The anatomy of a DQG certificate for dihydroxyacetylene (HOCCOH), (12e, 10o)

The model geometry is C2, with these bond lengths in Å: C1–O1, C2–O2 1.31; C1–C2 1.19; O1–H1, O2–H2 0.97. Angles: O1–C1–C2 180°, C1–C2–O2 180°, H1–O1–C1 111°. Dihedral: H1–O1–O2–H2 105°. H is the Coulomb Hamiltonian of 12 electrons in the 10 natural orbitals of a ¹A CASSCF/cc-pVDZ solution, with 9 inner orbitals (5 a, 4 b) kept full. This finite model is defined by its integrals in double precision, and its lower bounds say nothing about the continuum.

Orbitals (C2 labels; main atomic weights):
1 (a): π(C–O); O 2p 91%
2 (b): π(C–O); O 2p 90%, C 2p 8%
3 (b): σ(O–H); O 2p 62%, H 1s 27%
4 (a): σ(O–H); O 2p 62%, H 1s 28%
5 (a): π(C1–C2); C 2p 92%
6 (b): π(C1–C2); C 2p 93%
7 (a): π*(C1–C2); C 2p 93%
8 (b): π*(C1–C2); C 2p 87%
9 (b): σ*(O–H); H 1s 61%, O 2p 22%
10 (a): σ*(O–H); H 1s 60%, O 2p 22%

The determinant Φ with occupations |2222220000⟩ lies at −226.5247 hartree. E is H's lowest singlet eigenvalue, in millihartree (mEh) from there, and −E will be called the correlation energy. Which spin and symmetry blocks of the D, Q and G conditions carry the lower bound, and which squares hold its slack?

Energy bounds are rounded outwards (lower ones down, upper ones up). The gaps and percentages that follow come from the printed numbers, except the channels' shares in Φ and Ψ, which are rounded to add up to 100%.

⟨H⟩ is linear in the one- and two-electron density matrices (the moments), so its minimum under conditions that every state obeys is a lower bound, here certified in interval arithmetic. The minimizing moments are called the optimum. With annihilators a, occupations n = a†a and their total N, ⟨B†B⟩ ≥ 0 for any linear combination B of monomials aa (D), a†a† (Q) or a†a (G). The moments are spin-invariant, and obey the sum rules ⟨X(N − 12)⟩ = ⟨XS_z⟩ = 0 for X = 1 or a†a. So the 12 electrons form 21 singlet and 45 triplet pairs, and the 8 holes 10 and 18. The singlet operators are P(p,q) = (a_p↑a_q↓ + a_q↑a_p↓)/√2, P(p,p) = a_p↑a_p↓ and C(p,q) = (a†_p↑a_q↑ + a†_p↓a_q↓)/√2, and the triplets are represented by R(p,q) = a_p↑a_q↑ and M(p,q) = a†_p↑a_q↓. Each condition thus splits into a singlet and a triplet channel, which are matrices with a row for each operator.

Full CI (6,980 ¹A functions) gives a state Ψ with the leading weights |2222220000⟩ 0.931, |2222111100⟩ 0.018, |2222202000⟩ 0.013, |2222020200⟩ 0.013, |2211220011⟩ 0.0082, |2220220002⟩ 0.0021 and occupations 1.998, 1.998, 1.980, 1.980, 1.952, 1.951, 0.051, 0.050, 0.021, 0.021. Ψ proves E ≤ −112.59 and is numerically exact, so a lower bound's gap to that is its own slack. DQG gives E ≥ −120.50 in 1.4 s, a gap of 7.91 mEh, or 7.0% of the correlation energy.

The multipliers found write H − L = Σ w B†B, with L the bound and w ≥ 0 in mEh, up to the sum rules and the spin average. So in Φ the squares add up to −L = 120.5 mEh. These are the largest, with the leading terms of each normalized B (all such details are uncertified).
block | terms of B that annihilate Φ | its other terms | w | ⟨B†B⟩ in Φ | product
G singlet B | 0.61 C(5,8) + 0.57 C(6,7) − 0.22 C(1,8) + … | 0.16 C(8,5) + 0.16 C(7,6) + … | 762 | 0.050 | 38.1
G singlet B | 0.40 C(9,10) + 0.40 C(10,9) + 0.39 C(3,4) + … | 0.05 C(7,6) + 0.05 C(8,5) + 0.03 C(9,4) + 0.03 C(10,3) + 0.02 C(8,1) + … | 2155 | 0.0081 | 17.5
G singlet A | 0.51 C(4,10) + 0.51 C(3,9) − 0.22 C(8,8) + … | −0.23 C(5,5) − 0.22 C(6,6) + 0.19 C(4,4) + 0.18 C(3,3) + 0.06 C(10,4) + … | 1356 | 0.0080 | 10.8
G singlet B | 0.63 C(4,9) + 0.62 C(3,10) − 0.17 C(9,10) + … | 0.06 C(9,4) + 0.06 C(10,3) − 0.03 C(7,6) + 0.03 C(8,1) − 0.03 C(8,5) + … | 1034 | 0.010 | 10.3
That is 64% of the sum.

In Ψ they add up to the gap, and the bound would be exact if every B annihilated Ψ. These are the largest there.
block | terms of B that annihilate Φ | its other terms | w | ⟨B†B⟩ in Ψ | product
G singlet B | 0.61 C(5,8) + 0.57 C(6,7) − 0.22 C(1,8) + … | 0.16 C(8,5) + 0.16 C(7,6) + … | 762 | 0.00095 | 0.724
G singlet A | 0.47 C(4,10) + 0.46 C(3,9) − 0.26 C(10,10) + … | 0.24 C(5,5) − 0.22 C(4,4) − 0.22 C(3,3) + 0.22 C(6,6) + 0.04 C(10,4) + … | 1002 | 0.00061 | 0.611
G singlet B | 0.40 C(9,10) + 0.40 C(10,9) + 0.39 C(3,4) + … | 0.05 C(7,6) + 0.05 C(8,5) + 0.03 C(9,4) + 0.03 C(10,3) + 0.02 C(8,1) + … | 2155 | 0.00027 | 0.582
G singlet A | 0.56 C(6,8) + 0.54 C(5,7) + 0.47 C(2,8) + … | 0.07 C(6,6) − 0.07 C(3,3) − 0.06 C(4,4) + 0.06 C(5,5) + 0.03 C(7,4) + … | 234 | 0.0021 | 0.491
That is 30% of the sum.

Each channel's share of those two sums, over all its squares before rounding, and the bound without it:
channel | rows | in Φ | in Ψ | E ≥ without it | factor on the gap
D singlet | 55 | 6% | 4% | −121.96 | ×1.18
D triplet | 45 | < 1% | < 1% | −120.50 | ×1.00
Q singlet | 55 | 11% | 11% | −127.57 | ×1.89
Q triplet | 45 | 1% | 12% | −123.24 | ×1.35
G singlet | 100 | 70% | 62% | −926 | ×103
G triplet | 100 | 12% | 11% | −126.54 | ×1.76

Without the G singlet, the optimum violates G, for example on orbitals 1, 2 [π(C–O)], 6 [π(C1–C2)], 7 [π*(C1–C2)] and 9, 10 [σ*(O–H)]. Take B₁ = a†₉↓a₁₀↓, B₂ = a†₆↓a₇↓ and B₃ = a†₁↑a₂↑.
rounded mean of | Ψ | optimum
B₁†B₁ = (1−n₉↓)n₁₀↓ = n₁₀↓ − n₉↓n₁₀↓ | 0.010 | 0.262
B₂†B₂ = (1−n₆↓)n₇↓ = n₇↓ − n₆↓n₇↓ | 0.023 | 0.194
B₃†B₃ = (1−n₁↑)n₂↑ = n₂↑ − n₁↑n₂↑ | 0.001 | 0.079
B₁†B₂ = a†₁₀↓a₉↓a†₆↓a₇↓ = a†₆↓a†₁₀↓a₉↓a₇↓ | 0.000 | −0.215
B₁†B₃ = a†₁₀↓a₉↓a†₁↑a₂↑ = a†₁↑a†₁₀↓a₉↓a₂↑ | 0.000 | −0.186
B₂†B₃ = a†₇↓a₆↓a†₁↑a₂↑ = a†₁↑a†₇↓a₆↓a₂↑ | 0.000 | −0.168
For B = B₁ + B₂ + B₃, the last column gives ⟨B†B⟩ = 0.262 + 0.194 + 0.079 − 2×0.215 − 2×0.186 − 2×0.168 = −0.603, against 0.034 in Ψ.

Without the Q singlet, the optimum violates Q, for example on orbitals 6 [π(C1–C2)] and 7 [π*(C1–C2)]. Take B₁ = a†₇↑a†₇↓ and B₂ = a†₆↑a†₆↓.
rounded mean of | Ψ | optimum
B₁†B₁ = (1−n₇↑)(1−n₇↓) = 1 − n₇↑ − n₇↓ + n₇↑n₇↓ | 0.965 | 0.961
B₂†B₂ = (1−n₆↑)(1−n₆↓) = 1 − n₆↑ − n₆↓ + n₆↑n₆↓ | 0.015 | 0.013
B₁†B₂ = a₇↓a₇↑a†₆↑a†₆↓ = a†₆↑a†₆↓a₇↓a₇↑ | −0.117 | −0.134
In the last column the cross term's size exceeds the Cauchy–Schwarz limit √(0.961×0.013) = 0.112. For B = B₁ + 6B₂, ⟨B†B⟩ = 0.961 + 36×0.013 − 12×0.134 = −0.179, against 0.101 in Ψ.

Without the G triplet, the optimum violates G, for example on orbitals 9, 10 [σ*(O–H)]. Take B₁ = a†₉↑a₉↓ and B₂ = a†₁₀↑a₁₀↓.
rounded mean of | Ψ | optimum
B₁†B₁ = (1−n₉↑)n₉↓ = n₉↓ − n₉↑n₉↓ | 0.006 | 0.001
B₂†B₂ = (1−n₁₀↑)n₁₀↓ = n₁₀↓ − n₁₀↑n₁₀↓ | 0.006 | 0.001
B₁†B₂ = a†₉↓a₉↑a†₁₀↑a₁₀↓ = a†₉↓a†₁₀↑a₁₀↓a₉↑ | −0.005 | −0.005
In the last column the cross term's size exceeds the Cauchy–Schwarz limit √(0.001×0.001) = 0.001. For B = B₁ + B₂, ⟨B†B⟩ = 0.001 + 0.001 − 2×0.005 = −0.008, against 0.002 in Ψ.

Without the Q triplet, the optimum violates Q, for example on orbitals 5, 6 [π(C1–C2)] and 7, 8 [π*(C1–C2)]. Take B₁ = a†₅↑a†₈↑ and B₂ = a†₆↑a†₇↑.
rounded mean of | Ψ | optimum
B₁†B₁ = (1−n₅↑)(1−n₈↑) = 1 − n₅↑ − n₈↑ + n₅↑n₈↑ | 0.0012 | −0.0002
B₂†B₂ = (1−n₆↑)(1−n₇↑) = 1 − n₆↑ − n₇↑ + n₆↑n₇↑ | 0.0014 | −0.0002
B₁†B₂ = a₈↑a₅↑a†₆↑a†₇↑ = a†₆↑a†₇↑a₈↑a₅↑ | −0.0008 | −0.0015
The last column's −0.0002 for B₁ is already impossible, and the cross term makes it worse. For B = B₁ + B₂, ⟨B†B⟩ = −0.0002 − 0.0002 − 2×0.0015 = −0.0034, against 0.0010 in Ψ.

Without the D singlet, the optimum violates D, for example on orbitals 6 [π(C1–C2)], 7 [π*(C1–C2)] and 9 [σ*(O–H)]. Take B₁ = a₆↓a₆↑, B₂ = a₇↓a₇↑ and B₃ = a₉↓a₉↑.
rounded mean of | Ψ | optimum
B₁†B₁ = n₆↑n₆↓ | 0.965 | 0.965
B₂†B₂ = n₇↑n₇↓ | 0.015 | 0.016
B₃†B₃ = n₉↑n₉↓ | 0.005 | 0.007
B₁†B₂ = a†₆↑a†₆↓a₇↓a₇↑ | −0.117 | −0.129
B₁†B₃ = a†₆↑a†₆↓a₉↓a₉↑ | −0.003 | −0.006
B₂†B₃ = a†₇↑a†₇↓a₉↓a₉↑ | 0.000 | −0.008
For B = B₁ + 6B₂ + 4B₃, the last column gives ⟨B†B⟩ = 0.965 + 36×0.016 + 16×0.007 − 12×0.129 − 8×0.006 − 48×0.008 = −0.327, against 0.157 in Ψ.

Dropping a single symmetry block of G gives these lower bounds, and factors on the gap.
symmetry | rows | singlet | triplet
A | 50 | −183.4 (×8.95) | −124.15 (×1.46)
B | 50 | −838 (×91.7) | −125.36 (×1.61)